Gap of an XYZ ferromagnet at its factorizing field on the cubic lattice

Spins ½ sit on the cubic lattice (each site has 6 neighbours). H sums a term h over the bonds: P + (2/3)Q, where P projects on 3|↑↑⟩ − 4|↓↓⟩ and Q on the singlet. Bound the least nonzero level Δ in the limit of large tori.

All bounds are rounded outwards (lower ones down, upper ones up). The percentage width comes from the printed bounds.

In Pauli matrices, h = 5/12 − (61/150)XX′ + (11/150)YY′ + (1/12)ZZ′ − (7/100)(Z + Z′). The two uniform products of |↑⟩ ± (√3/2)|↓⟩ have zero energy, and overlap by 1/7 per site.

Upper bounds. Call one ground state's spin 0 and the orthogonal spin 1. Then h gives 01 the energy 61/75 and 11 the energy 1/25, with amplitude 11/75 for 01 ↔ 10 and −2√3/25 for 01 ↔ 11. Waves of a few flips become orthogonal to both ground states on large tori. One flip spread evenly over all sites costs 6 × 24/25 = 144/25. The normalized uniform waves of one flip and two on bonds have the matrix [[144/25,−12/25], [−12/25,613/75]], whose lowest level gives Δ ≤ 5.67. The best one-flip Bloch wave found gives Δ ≤ 4.00001. Allowing up to 4 moves away from one flip gains nothing in the first 6 digits.

Lower bounds come from H² ≥ γH. In H², products of disjoint bonds are ≥ 0, and adjacent ones obey {h,h′} ≥ −c(h + h′), with c set by the worse parity sector of three spins:
on ↓↑↑, ↑↓↑, ↑↑↓, ↓↓↓: h + h′ = [[52,−25,0,−36], [−25,50,−25,0], [0,−25,52,−36], [−36,0,−36,96]]/75, {h,h′} = [[1350,−1300,1921,−2628], [−1300,1250,−1300,1800], [1921,−1300,1350,−2628], [−2628,1800,−2628,4608]]/5625, c = 0.1464 ≤ 0.147
Also (2/3)h ≤ h² ≤ h. So each bond is left with γ = 2/3 − 10 × 0.147 ≈ −0.80, which proves nothing.

Knabe's argument squares the star of bonds at each site, which counts each adjacent pair once and each h² twice. The star of 6 has gap ≥ 0.777. Then each bond is left with γ = 0.777 + 0.777 − 1, and Δ ≥ 0.554.
The squares of bonds have gap 4/3. Square each instead, correct the count of h², and pay c for the adjacent pairs left over. Then each bond is left with γ = 4 × 4/3 − 3 − 2 × 0.147, and Δ ≥ 2.03.

A semidefinite program instead splits H² − γH, sharing out its nearby products and each P and Q among clusters so that every cluster's operator is ≥ 0:
clusters added | shapes so far | unknown weights | Δ ≥ | seconds
three connected sites | 2 | 4 | fails (≈ −0.62) | 0.01
a site with its neighbours and all their mutual bonds | 3 | 8 | 0.753 | 0.1
loops of 4 sites | 4 | 12 | 2.89 | 0.1
all connected sets of 4 | 10 | 48 | 2.89 | 0.2
all connected sets of 5 | 33 | 297 | 3.34 | 0.9
two loops with a common bond, up to 7 sites | 35 | 325 | 3.99991 | 1
Without the products of disjoint bonds, the last row would give 0.753.

So 3.99991 ≤ Δ ≤ 4.00001, a width of 0.0025% of the upper bound.